32 particles with the Coulomb repulsion 1/r in a periodic 2D cell

32 identical classical particles lie in a periodic cell of area 32, which is a 1 : √3 rectangle. They and their images interact by v(r) = 1/r, in a uniform neutralizing background. Enclose e₀, the least value of the energy per particle e.

Bounds, including the one on the difference from the infinite crystal, are rounded outwards (lower ones down, upper ones up) after allowing for numerical error, which can move even a round value. Gaps come from the printed bounds.

The edges are 4.298, 7.445, and the wave exp(2πik·x) with indices (n₁ n₂) has k² = q/55.426, where q = 3n₁² + n₂². Take Ewald's split v = s + w with s = erfc(√π r)/r, and let a hat denote the Fourier transform. Then e = b + ½ Σ s(r) + ½ Σ m ŵ(k). The first sum is over a particle's partners and images, averaged over particles, and the second over k ≠ 0, with m = |Σ exp(2πik·x)|²/1024. The constant is b = [−ŝ(0) − w(0)]/2 = −2. Both sums are nonnegative, so e₀ ≥ −2.0001.

A Bravais lattice fits if its reciprocal basis has integer indices with determinant ±32. The best found are:
basis | q | first three r (partners) | ½ Σ s | ½ Σ m ŵ | e, at most
(4 4) (0 8) | 64, 64 | 1.075 (6), 1.861 (6), 2.149 (6) | 0.01974211 | 0.01974211 | −1.96051578
(4 3) (0 8) | 57, 64 | 1.014 (2), 1.075 (2), 1.148 (2) | 0.02096 | 0.02096 | −1.95808
(1 7) (4 −4) | 52, 64 | 0.969 (2), 1.075 (2), 1.231 (2) | 0.023932 | 0.023932 | −1.95213
(4 −2) (2 7) | 52, 61 | 0.969 (2), 1.049 (2), 1.295 (2) | 0.0248 | 0.0248 | −1.9504
None of 304 numerical descents beats the first.

Following Delsarte and Yudin, move a function g(x) = Σ g_k cos(2πk·x)/32 from the first sum to the second. Both stay nonnegative if g lies below s summed over images and g_k ≥ −ŵ(k), and the bound rises by [g₀ − g(0)]/2. Linear programs find g, and Taylor bounds on boxes prove the inequality. Gaps are relative to the 0.0395 between b and the upper bound. Unused waves have g_k = 0, so their ½ Σ m ŵ is dropped, which is listed for the best trial on the same scale. The relaxed (dual) optimum can give an unused wave an impossible m ≤ −0.002, and the first with k² < 5.5 is named.
q up to | waves | lower bound | gap | dropped | violated | seconds
16 | 32 | −1.9967 | 92% | 50% | m(1 4) = −0.31 | 0.1
37 | 70 | −1.9835 | 58% | 50% | m(1 6) = −0.26 | 0.2
61 | 110 | −1.9804 | 50% | 50% | m(4 5) = −0.054 | 0.4
124 | 230 | −1.96052096 | 0.013% | under 0.1% | – | 4.4 (second of two passes)
183 | 332 | no gain | – | under 0.1% | – | 1.0
279 | 510 | −1.96051632 | 0.0014% | under 0.1% | – | 1.0
So −1.96051632 ≤ e₀ ≤ −1.96051578. The smallest gaps also reflect the solver's tolerance, which tightens from row to row.

Some waves of the best certificate, with m averaged over those related by symmetry (uncertified; 0 means zero within the solvers' tolerance):
indices | number | q | k | ŵ | ŵ + g_k | m, relaxed | m, trial
(0 1) | 2 | 1 | 0.134 | 5.48 | 5.50 | 0 | 0
(1 0) | 2 | 3 | 0.233 | 2.41 | 2.42 | 0 | 0
(0 2) | 2 | 4 | 0.269 | 1.86 | 1.87 | 0 | 0
(2 6) | 4 | 48 | 0.931 | 0.0211 | 0.0029 | 0 | 0
(4 0) | 2 | 48 | 0.931 | 0.0211 | 0.00094 | 0 | 0
(0 7) | 2 | 49 | 0.940 | 0.0196 | 0.0013 | 0 | 0
(4 1) | 4 | 49 | 0.940 | 0.0196 | 0.00071 | 0 | 0
(1 7) | 4 | 52 | 0.969 | 0.0157 | 0.00094 | 0 | 0
(3 5) | 4 | 52 | 0.969 | 0.0157 | 0.00019 | 0 | 0
(4 2) | 4 | 52 | 0.969 | 0.0157 | 7.0×10⁻⁶ | 0 | 0
(4 3) | 4 | 57 | 1.014 | 0.0109 | 2.0×10⁻⁶ | 0 | 0
(2 7) | 4 | 61 | 1.049 | 0.00815 | 2.3×10⁻⁶ | 0 | 0
(3 6) | 4 | 63 | 1.066 | 0.00706 | 2.2×10⁻⁶ | 0 | 0
(0 8) | 2 | 64 | 1.075 | 0.00658 | 0 | 1 | 1
(4 4) | 4 | 64 | 1.075 | 0.00658 | 0 | 1 | 1
(1 8) | 4 | 67 | 1.099 | 0.00532 | 2.2×10⁻⁶ | 0 | 0
(4 5) | 4 | 73 | 1.148 | 0.00350 | 2.3×10⁻⁶ | 0 | 0
(5 0) | 2 | 75 | 1.163 | 0.00305 | 6.8×10⁻⁶ | 0 | 0
(2 8) | 4 | 76 | 1.171 | 0.00285 | 0.0010 | 0 | 0
(3 7) | 4 | 76 | 1.171 | 0.00285 | 0.00098 | 0 | 0

The infinite triangular crystal has e = −1.960515789. The trial matches that, and nothing in this cell is more than 5.4×10⁻⁷ lower.